The best shape of cluster for the t–J model on the anisotropic triangular lattice at n = 3/5

Spin-½ electrons move on an infinite two-dimensional lattice, and the operators c are projected so that no site is doubly occupied. The bond vectors, in the lattice basis, are of two types:
  α (sides): (1,0), (0,1), with t = −1, J = 0.3
  β (one diagonal): (1,1), with t = −0.8, J = 0.19
Each site has six bonds.

  H = Σ_bonds [−t T_ij + J(S_i·S_j − (1/4) n_i n_j)],

with T_ij = Σ_σ (c†_iσ c_jσ + h.c.), n_i = n_i↑ + n_i↓ and S_i the spin at i. There are n = 3/5 electrons per site, and e is the ground-state energy per site.

Which of these clusters of six sites gives the highest lower bound on e? Sites are named by position, so 10 is the site at (1,0).
  (a) 00 01 12 23 34 45
  (b) 00 01 12 23 24 33
  (c) 00 02 11 12 21 23
  (d) 02 03 10 11 12 21
  (e) 00 01 02 11 21 22
  (f) 00 01 11 12 22 33
  (g) 00 01 02 11 12 22
  (h) 00 01 10 11 12 21
  (i) 00 01 02 10 11 12

Bounds are rounded outwards (lower ones down, upper ones up), and a tiny safety margin can shift even round values. Gaps come from the printed numbers.

Averaging a ground state over the lattice's symmetries keeps its energy and gives equivalent terms equal means. So if a cluster operator h has the same total coefficient, for each type of term, as one cell of H − μ Σ n_i, then e − 0.6μ = ⟨h⟩, which is at least the lowest level λ of h over all sectors of particle number and Sᶻ. Each bound has its own best μ, and a cluster's means refer to a mixture of the lowest states of h with the right density. A cell has two α bonds and one β bond, so with the sites numbered as listed, equal weights are:
cluster | bonds | shape | weight of a bond (α, β) | of a site
(a) | α 12, β 23 34 45 56 | path | 2, 1/4 | 1/6
(b) | α 12 45 46, β 23 34 | tree | 2/3, 1/2 | 1/6
(c) | α 24 34 35, β 13 46 | tree | 2/3, 1/2 | 1/6
(d) | α 12 15 34 45 46, β 36 | triangle, three dangling sites | 2/5, 1 | 1/6
(e) | α 12 23 24 45 56, β 14 46 | two triangles, one dangling site | 2/5, 1/2 | 1/6
(f) | α 12 23 34 45, β 13 24 35 56 | three triangles, one dangling site | 1/2, 1/4 | 1/6
(g) | α 12 23 24 35 45 56, β 14 25 46 | four triangles | 1/3, 1/3 | 1/6
(h) | α 12 13 24 34 45 46, β 14 25 36 | four triangles | 1/3, 1/3 | 1/6
(i) | α 12 14 23 25 36 45 56, β 15 26 | four triangles | 2/7, 1/2 | 1/6

Upper bounds come from trial states. Uncorrelated sites, filled at random, have energy about −0.0711. A Fermi sea with one fixed spin direction on each site (a net spin of 0.30 per site) gives e ≤ −0.9670. Separate strips holding 5/6 of the bonds, in matrix-product states of bond dimension 50, give e ≤ −0.8908. A gap is the distance from a lower bound to −0.9670, relative to the energy −0.0711 + 0.9670 = 0.8959 gained over the uncorrelated sites.

Each bound is at its best μ. N lists the particle numbers in one optimal mixture, with uncertified probabilities.
cluster | equal weights | optimized weights | gap | N | seconds
(a) | −2.4311 | −2.1605 | 133% | 3 (0.427), 4 (0.535), 5 (0.034), others (0.004) | 0.3
(b) | −1.9848 | −1.9016 | 104% | 3 (0.40), 4 (0.60) | 0.2
(c) | −1.8555 | −1.7807 | 91% | 3 (0.40), 4 (0.60) | 0.1
(d) | −1.8375 | −1.6246 | 73% | 2 (0.026), 3 (0.375), 4 (0.565), 5 (0.032), others (0.002) | 0.2
(e) | −1.5992 | −1.4558 | 55% | 3 (0.40), 4 (0.60) | 0.3
(f) | −1.5735 | −1.4856 | 58% | 3 (0.40), 4 (0.60) | 0.3
(g) | −1.3855 | −1.3064 | 38% | 3 (0.40), 4 (0.60) | 0.2
(h) | −1.3678 | −1.2642 | 33% | 3 (0.40), 4 (0.60) | 0.3
(i) | −1.3702 | −1.2922 | 36% | 3 (0.40), 4 (0.60) | 0.2

Cluster (h) is best either way. Reweighting helps (a) most, by 0.2706.

The weights of (a), at μ = 1.9, round to
  h = 2 T_12 + 0.66 T_23 + 0.14 T_34 + 0.6 S_1·S_2 − 0.06 S_2·S_3 + 0.17 S_3·S_4 + 0.08 S_4·S_5 − 0.15 n_1 n_2 − 0.23 n_2 n_3 + 0.13 n_3 n_4 + 0.0525 n_4 n_5 − 0.82 n_1 − 1.03 n_2 + 0.09 n_3 − 0.13 n_4 − 0.01 n_5.
With 0, 1, 2, … electrons the lowest levels are about 0.00, −3.00, −3.299, −3.302, −3.303, −3.303, −2.68. The proved minimum gives e ≥ −3.3032 + 1.9 × 0.6 = −2.1632. A separate certificate, not shown, has less rounded coefficients, and its own minimum over all particle numbers gives −2.1605.

The weights of (i), at μ = −0.61, round to
  h = 0.81(T_12 + T_56)/2 + 0.31(T_14 + T_36)/2 + 0.37(T_23 + T_45)/2 + 0.51 T_25 + 0.8(T_15 + T_26)/2 − 0.05(S_1·S_2 + S_5·S_6)/2 + 0.26(S_2·S_3 + S_4·S_5)/2 + 0.39 S_2·S_5 + 0.19(S_1·S_5 + S_2·S_6)/2 − 0.09(n_1 n_2 + n_5 n_6)/2 + 0.15(n_2 n_3 + n_4 n_5)/2 − 0.21 n_2 n_5 − 0.0475(n_1 n_5 + n_2 n_6)/2 + 0.15(n_1 + n_6)/2 + 0.48(n_2 + n_5)/2 − 0.02(n_3 + n_4)/2.
The levels are about 0.00, −0.46, −0.87, −0.928, −0.927, −0.77, 0.04. The proved minimum gives e ≥ −0.9280 − 0.61 × 0.6 = −1.2940. A separate certificate with less rounded coefficients gives −1.2922.

For (h), at μ = 0.12, h is the sum over rows of the coefficient times the average of the operators.
operators | equal share | mean at equal shares (uncertified) | optimized coefficient, rounded
T_ij on α bonds, total 2:
  T_12, T_13 | 1/3 | −0.52 | 0.55
  T_24, T_34 | 1/3 | −0.39 | 0.79
  T_45, T_46 | 1/3 | −0.53 | 0.66
T_ij on β bonds, total 0.8:
  T_14 | 1/3 | −0.12 | 0.49
  T_25, T_36 | 2/3 | −0.60 | 0.31
S_i·S_j on α bonds, total 0.6:
  S_1·S_2, S_1·S_3 | 1/3 | −0.09 | −0.09
  S_2·S_4, S_3·S_4 | 1/3 | 0.05 | 0.78
  S_4·S_5, S_4·S_6 | 1/3 | 0.06 | −0.09
n_i n_j on α bonds, total −0.15:
  n_1 n_2, n_1 n_3 | 1/3 | 0.28 | −0.25
  n_2 n_4, n_3 n_4 | 1/3 | 0.33 | −0.18
  n_4 n_5, n_4 n_6 | 1/3 | 0.30 | 0.28
S_i·S_j on β bonds, total 0.19:
  S_1·S_4 | 1/3 | −0.03 | 0.22
  S_2·S_5, S_3·S_6 | 2/3 | 0.002 | −0.03
n_i n_j on β bonds, total −0.0475:
  n_1 n_4 | 1/3 | 0.35 | 0.1025
  n_2 n_5, n_3 n_6 | 2/3 | 0.27 | −0.15
n_i, total −0.12:
  n_1 | 1/6 | 0.58 | 0.07
  n_2, n_3 | 1/3 | 0.60 | 0.3
  n_4 | 1/6 | 0.62 | −0.29
  n_5, n_6 | 1/3 | 0.60 | −0.2
The levels are about 0.00, −0.90, −1.21, −1.336, −1.337, −1.332, −0.78. The proved minimum gives e ≥ −1.3374 + 0.12 × 0.6 = −1.2654. A separate certificate with less rounded coefficients gives −1.2642. Equal weights let ⟨T_14⟩ exceed ⟨T_25⟩ by 0.48, and the optimum brings both to about −0.46.

The gap 0.2972 of (h) splits among the terms of H by the difference of their uncertified means:
term | coefficient per site | mean in the bound | in the best trial state | part of the gap
T_ij on α bonds | 2 | −0.429 | −0.360 | 0.138
T_ij on β bonds | 0.8 | −0.457 | −0.309 | 0.118
S_i·S_j on α bonds | 0.6 | 0.024 | 0.082 | 0.035
n_i n_j on α bonds | −0.15 | 0.315 | 0.328 | −0.002
S_i·S_j on β bonds | 0.19 | 0.031 | 0.084 | 0.010
n_i n_j on β bonds | −0.0475 | 0.299 | 0.336 | −0.002

Two shapes can share H, each adding its own λ. Pairing (h) with (a), (b), (c), (d), (e), (f), (g) or (i) gains nothing at this precision.

Result: −1.2642 ≤ e ≤ −0.9670, a gap of 33%. The lower bound comes from the separate certificate for cluster (h).

With J tripled, the optimized bounds become (a) −2.4892, (b) −2.2577, (c) −2.0965, (d) −1.6408, (e) −1.5608, (f) −1.5689, (g) −1.4579, (h) −1.4411 and (i) −1.4677, so the lead is unchanged.